Two biased qubits with XX coupling, and one mode with anisotropic coupling

With Pauli matrices X, Y, Z and an untruncated oscillator a, in units of a's quantum,
H = 0.5(X₁ + X₂) + 1.5(Z₁ + Z₂) + 0.25X₁X₂ + a†a + [(0.6X₂ + 0.3iY₂)a† + h.c.].
Bound the ground energy E from below, by sums of squares and by constraints on the ground state's moments.

Bounds are rounded outwards (lower ones down, upper ones up). Gaps and percentages come from the printed numbers, unless stated otherwise.

H is real. A Ritz state with up to 6 quanta gives E ≤ −3.36063471, which is S ≈ 0.212 below the uncoupled level at −3.149. Dropping the square A†A with A = 0.6X₂ + 0.3iY₂ + a leaves −0.45 + 0.5(X₁ + X₂) + 1.5Z₁ + 1.86Z₂ + 0.25X₁X₂, so E ≥ −3.9469, a gap of 2.8 S.

Any other squares A†A may be dropped too, if what remains acts on the qubits alone. Letting A combine a, a† and qubit operators of the same symmetry gives −3.3775, closing 97% of that gap. Further terms in A, the best pair first, with the runners-up in brackets:
Z₂a and Z₂a†: −3.3622, 99.7% closed (in their place, the pair with Z₁Z₂a would reach about −3.3625 and that with X₁Z₂a −3.3702).

Pruned and rounded, such a certificate is H = R + Σ Qᵢⱼvᵢ†vⱼ, with Q positive semidefinite and given by its lower triangle:
v = (X₂, iY₂, Z₁Z₂, a, a†),
Q = [0.82; −0.75, 0.78; 0.19, −0.22, 0.09; 0.28, −0.03, −0.1, 0.85; 0.32, −0.33, 0.1, 0, 0.15].
Expanding reproduces H's terms with oscillators, here up to adjoints:
X₂a: 0.28 + 0.32 = 0.6
iY₂a: 0.03 − 0.33 = −0.3
a†a: 0.85 + 0.15 = 1
Z₁Z₂a: −0.1 + 0.1 = 0
What remains is R = −1.84 + 0.5(X₁ + X₂) + 1.5Z₁ + 0.25X₁X₂ + 0.44Z₁X₂, whose lowest eigenvalue gives E ≥ −3.43. This short version closes 88% of the first gap.

Allowing every A that is linear in the oscillator is the same as minimizing ⟨H⟩ over moments of degree 2 with all ⟨A†A⟩ ≥ 0, and gives −3.36080. An eigenstate also has ⟨[H, O]⟩ = 0, which that optimum violates. Of the most violated cases, these four gain most, with shares from unrounded bounds:
[H, Z₁X₂a] = −0.6Z₁ + 0.3Z₁Z₂ − 0.5iY₁a − iY₁X₂a − Z₁X₂a + 3iZ₁Y₂a − 0.6(Z₁Z₂a² − Z₁Z₂a†a) has the mean −0.0040. Imposed alone, it closes 2.5% of what is left.
[H, iY₁a] = −0.6iY₁X₂ + 0.3Y₁Y₂ + 3X₁a − iY₁a − Z₁a − 0.5Z₁X₂a has the mean −0.0042. Imposed alone, it closes 2.3% of what is left.
[H, X₁a] = −0.6X₁X₂ − 0.3iX₁Y₂ − X₁a + 3iY₁a has the mean 0.0035. Imposed alone, it closes 2.3% of what is left.
[H, X₂a] = −0.6 + 0.3Z₂ − X₂a + 3iY₂a − 0.6(Z₂a² − Z₂a†a) has the mean 0.0037. Imposed alone, it closes 2.3% of what is left.
A ground state has ⟨O†[H, O]⟩ ≥ 0 as well, since O cannot lower its energy. One case limits the fourth moment:
O = a²: ⟨1.2X₂a†²a + 0.6iY₂a†²a + 2a†²a²⟩ ≤ 0.

In the table O runs over the products whose commutator fits the degree, and ⟨Oᵢ†[H, Oⱼ]⟩ is a positive matrix.
constraints | moments | lower bound | gap/S | time
degree 2: squares | 51 | −3.36080 | 7.8e-4 | 10 ms
and [H, O] | 51 | −3.360665 | 1.4e-4 | 20 ms
and O†[H, O] | 51 | −3.36063474 | 1.4e-7 | 40 ms
degree 4: squares alone | 125 | −3.36080 | 7.8e-4 | 70 ms
and O†[H, O] for O = a² | 125 | −3.3606366 | 8.9e-6 | 50 ms
and [H, O] | 125 | −3.36063525 | 2.5e-6 | 70 ms
and O†[H, O] | 125 | −3.36063473* | 9.4e-8 | 0.2 s
*Proved, but the solver was too inaccurate to tell whether these constraints give more.
Squares of degree 4 alone gain nothing, as their quartic terms cannot cancel. The solver's residuals are bounded with the ground state's ‖aᵏψ‖ ≤ 0.9ᵏ, which follows from taking those powers for O. Maximizing ⟨H⟩ under the last row's constraints gives E ≤ −3.3606347 with no trial state.

With ⟨H⟩ held below the Ritz bound, the sixth row encloses these moments of the equal mixture of ground states:
moment | first row's optimum (uncertified) | proved
⟨X₁⟩ | −0.264 | [−0.2640, −0.2639]
⟨Z₁⟩ | −0.962 | [−0.9617, −0.9616]
⟨X₂⟩ | −0.332 | [−0.3323, −0.3322]
⟨Z₂⟩ | −0.858 | [−0.8578, −0.8577]
⟨X₁X₂⟩ | 0.022 | [0.0218, 0.0219]
⟨X₂a⟩ | −0.262 | [−0.2615, −0.2614]
⟨iY₂a⟩ | 0.180 | [0.1803, 0.1804]
⟨a²⟩ | 0.103 | [0.1027, 0.1028]
⟨a†a⟩ | 0.083 | [0.0830, 0.0831]